Sharing the kinetic energy among the terms of the potential −2/r^(3/2) − 1/r

In the continuum in three dimensions, H = −∇² + V(r) (ħ = 1, mass ½), with V(r) = −2/r^(3/2) − 1/r. Bound the lowest level E for ℓ = 0, ℓ = 2 and ℓ = 4 by splitting H into two one-term problems. Errors, in brackets, are relative to the binding energy.

Bounds are rounded outwards (lower ones down, upper ones up), and the scaled levels ε are rounded down. Errors come from the printed numbers.

Give each term a share x of T = −∇². The lowest level of a sum is at least the sum of the lowest levels, which by scaling are 16ε/x³ for −2/r^(3/2) and ε/x for −1/r. Each ε is the level for coefficients of unit size. It depends on λ, where the centrifugal term is (λ² − ¼)/r². For −1/r, ε = −1/(1 + 2λ)². Validated node counts bound ε from below in the other cases. The best shares make ⟨T⟩ equal in the pieces' own ground states. Next, λ²/r² can have its own shares y, so that a piece's kinetic part is proportional to x(−d²/dr² − 1/(4r²)) + yλ²/r², and its own λ is λ√(y/x). The best y make the pieces agree on ⟨1/r²⟩ too. Moments are uncertified, as is a piece's slack, which is its energy in the true state minus its lowest level. Errors are measured from the middle of the true level's interval.

For ℓ = 0, λ = 0.5, and the true level has −8.9274 < E < −8.9273, ⟨T⟩ ≈ 22.2 and ⟨1/r²⟩ ≈ 52.4. With ε = −0.29863 and −0.25, equal shares give −38.22 − 0.50, or E ≥ −38.8 (335%), and ⟨T⟩ ≈ 229 and 1.00. Shares 0.894 and 0.106 give −6.687 − 2.358, or E ≥ −9.05 (1.4%), with ⟨T⟩ ≈ 22.4 and 22.2, and ⟨1/r²⟩ ≈ 54.1 and 44.5. With both kinds of share:
term | x | y | own λ | ε | level | ⟨1/r²⟩ | share of slack
−2/r^(3/2) | 0.85 | 0.9276 | 0.52233 | −0.254651 | −6.6345 | 52.6 | 15%
−1/r | 0.15 | 0.0724 | 0.34737 | −0.348172 | −2.3211 | 52.6 | 85%
This sums to E ≥ −8.956 (0.32%), so y removes 77% of the error. The radial function exp(−½r/b) has ⟨H⟩ ≈ 0.25/b² − 0.886227/b^(3/2) − 0.5/b. At b = 0.112 that is 19.930 − 23.644 − 4.464, so E ≤ −8.17 (8.5%). The radial function exp(−½(r/b)^0.72) has ⟨H⟩ ≈ 0.0514147/b² − 0.279595/b^(3/2) − 0.221604/b. At b = 0.0483 that is 22.0391 − 26.3396 − 4.5881, so E ≤ −8.888 (0.44%).

For ℓ = 2, λ = 2.5, and the true level has −0.0797449 < E < −0.0797448, ⟨T⟩ ≈ 0.123 and ⟨1/r²⟩ ≈ 0.0168. With ε = −0.000197046 and −1/36, equal shares give −0.02522 − 0.05556, or E ≥ −0.0808 (1.3%), and ⟨T⟩ ≈ 0.151 and 0.111. Shares 0.526 and 0.474 give −0.021664 − 0.058603, or E ≥ −0.08027 (0.66%), with ⟨T⟩ ≈ 0.124 and 0.124, and ⟨1/r²⟩ ≈ 0.0174 and 0.0165. With both kinds of share:
term | x | y | own λ | ε | level | ⟨1/r²⟩
−2/r^(3/2) | 0.37 | 0.551 | 3.0508 | −0.0000681655 | −0.0215318 | 0.0168
−1/r | 0.63 | 0.449 | 2.1105 | −0.0366844 | −0.0582292 | 0.0168
This sums to E ≥ −0.079761 (0.020%), so y removes 97% of the error. The radial function r² exp(−½(r/b)^0.85) has ⟨H⟩ ≈ 0.08843774/b² − 0.06720357/b^(3/2) − 0.09892456/b. At b = 0.849 that is 0.1226937 − 0.0859074 − 0.1165189, so E ≤ −0.079732 (0.016%).

For ℓ = 4, λ = 4.5, and the true level has −0.018344579 < E < −0.018344578, ⟨T⟩ ≈ 0.0240 and ⟨1/r²⟩ ≈ 0.00108. With ε = −0.00000809249 and −0.01, equal shares give −0.00104 − 0.02000, or E ≥ −0.0211 (15%), and ⟨T⟩ ≈ 0.00622 and 0.0400. Shares 0.356 and 0.644 give −0.0028698 − 0.0155280, or E ≥ −0.018398 (0.29%), with ⟨T⟩ ≈ 0.0242 and 0.0241, and ⟨1/r²⟩ ≈ 0.00111 and 0.00107. With both kinds of share:
term | x | y | own λ | ε | level | ⟨1/r²⟩
−2/r^(3/2) | 0.22 | 0.369 | 5.8279 | −0.00000189402 | −0.002846011 | 0.00108
−1/r | 0.78 | 0.631 | 4.0474 | −0.0120895 | −0.015499359 | 0.00108
This sums to E ≥ −0.01834537 (0.0043%), so y removes 99% of the error. The radial function r⁴ exp(−½(r/b)^0.9) has ⟨H⟩ ≈ 0.11742433/b² − 0.037426256/b^(3/2) − 0.068498064/b. At b = 2.21 that is 0.024042163 − 0.011391685 − 0.030994599, so E ≤ −0.01834412 (0.0025%).